A quadrilateral in the magnetic field B = 8

The vertices are (0, 0), (5, 0), (4, 1) and (1, 1). Bound the lowest eigenvalue λ₁ of the continuum (−i∇ − A)², with curl A = B and hard walls.

Bounds, including that on |A|, are rounded outwards (lower ones down, upper ones up). Percentages come from the printed bounds.

The flux is 8×4/2π = 5.09 quanta. Take A = B(−0.9y + 0.4, 0.1x − 0.3).

corner | A/B | squared
(0, 0) | (0.4, −0.3) | 0.25
(5, 0) | (0.4, 0.2) | 0.2
(4, 1) | (−0.5, 0.1) | 0.26
(1, 1) | (−0.5, −0.2) | 0.29

So |A| ≤ 0.539B, and by the triangle inequality no √λₙ moves faster than 0.539 per unit of B. If the bound so carried for level n exceeds Ritz value n − 1, Lehmann–Goerisch restores tight lower bounds below n. Each step thus spends at least one level. At B = 0, where Lehmann–Goerisch starts the chain from Liu's bound on a higher level, 10.591 ≤ λ₁ ≤ 10.592. Each row carries one bound to the next field, checks it against the Ritz value below it, and encloses λ₁ there.

at the old B | new B | carried bound | Ritz | λ₁
λ₂₅ ≥ 100.8 | 0.05 | (√100.8 − 0.02695)² ≥ 100.2 | λ₂₄ ≤ 98.79 | 10.59 to 10.60
λ₂₀ ≥ 89.60 | 0.1 | (√89.60 − 0.02695)² ≥ 89.09 | λ₁₉ ≤ 85.76 | 10.59 to 10.60
λ₁₉ ≥ 84.79 | 0.35 | (√84.79 − 0.13475)² ≥ 82.32 | λ₁₈ ≤ 80.48 | 10.59 to 10.60
λ₁₈ ≥ 79.71 | 0.65 | (√79.71 − 0.1617)² ≥ 76.84 | λ₁₇ ≤ 75.06 | 10.60 to 10.61
λ₁₇ ≥ 74.41 | 0.85 | (√74.41 − 0.1078)² ≥ 72.56 | λ₁₆ ≤ 70.67 | 10.61 to 10.62
λ₁₆ ≥ 70.11 | 1.3 | (√70.11 − 0.24255)² ≥ 66.10 | λ₁₅ ≤ 64.84 | 10.64 to 10.65
λ₁₅ ≥ 64.34 | 1.5 | (√64.34 − 0.1078)² ≥ 62.62 | λ₁₄ ≤ 61.75 | 10.65 to 10.66
λ₁₄ ≥ 61.18 | 2.1 | (√61.18 − 0.3234)² ≥ 56.22 | λ₁₃ ≤ 55.60 | 10.72 to 10.73
λ₁₃ ≥ 55.16 | 2.2 | (√55.16 − 0.0539)² ≥ 54.36 | λ₁₂ ≤ 53.95 | 10.73 to 10.74
λ₁₂ ≥ 53.60 | 2.9 | (√53.60 − 0.3773)² ≥ 48.21 | λ₁₁ ≤ 47.81 | 10.84 to 10.85
λ₁₀ ≥ 47.26 | 3.4 | (√47.26 − 0.2695)² ≥ 43.62 | λ₉ ≤ 43.46 | 10.93 to 10.94
λ₉ ≥ 43.15 | 3.6 | (√43.15 − 0.1078)² ≥ 41.74 | λ₈ ≤ 41.40 | 10.97 to 10.98
λ₈ ≥ 41.36 | 3.85 | (√41.36 − 0.13475)² ≥ 39.64 | λ₇ ≤ 39.46 | 11.03 to 11.04
λ₇ ≥ 39.18 | 4.85 | (√39.18 − 0.539)² ≥ 32.72 | λ₆ ≤ 32.47 | 11.29 to 11.30
λ₆ ≥ 32.37 | 5.9 | (√32.37 − 0.56595)² ≥ 26.25 | λ₅ ≤ 26.08 | 11.62 to 11.63
λ₅ ≥ 26.00 | 6.85 | (√26.00 − 0.51205)² ≥ 21.04 | λ₄ ≤ 20.85 | 11.97 to 11.98
λ₄ ≥ 20.79 | 7.65 | (√20.79 − 0.4312)² ≥ 17.04 | λ₃ ≤ 16.93 | 12.30 to 12.31
λ₃ ≥ 16.87 | 8 | (√16.87 − 0.18865)² ≥ 15.35 | λ₂ ≤ 14.19 | 12.4642 to 12.4646

After 18 steps with 751 quintic functions (5.5 s), 12.4642 ≤ λ₁ ≤ 12.4646, a width of 0.021% of the magnetic shift, which is about 12.4646 − 10.591 = 1.8736. Also 14.17 ≤ λ₂ ≤ 14.19. The Landau bound λ₁ ≥ B reaches 64% of λ₁, and the diamagnetic bound, which is the field-free 10.591, reaches 85%. Uncertified, the field-free state has the position covariance C ≈ [0.452, 0; 0, 0.0326], so its shift B² det C/tr C ≈ 1.95 in the best linear gauge is 1.04 times the true one.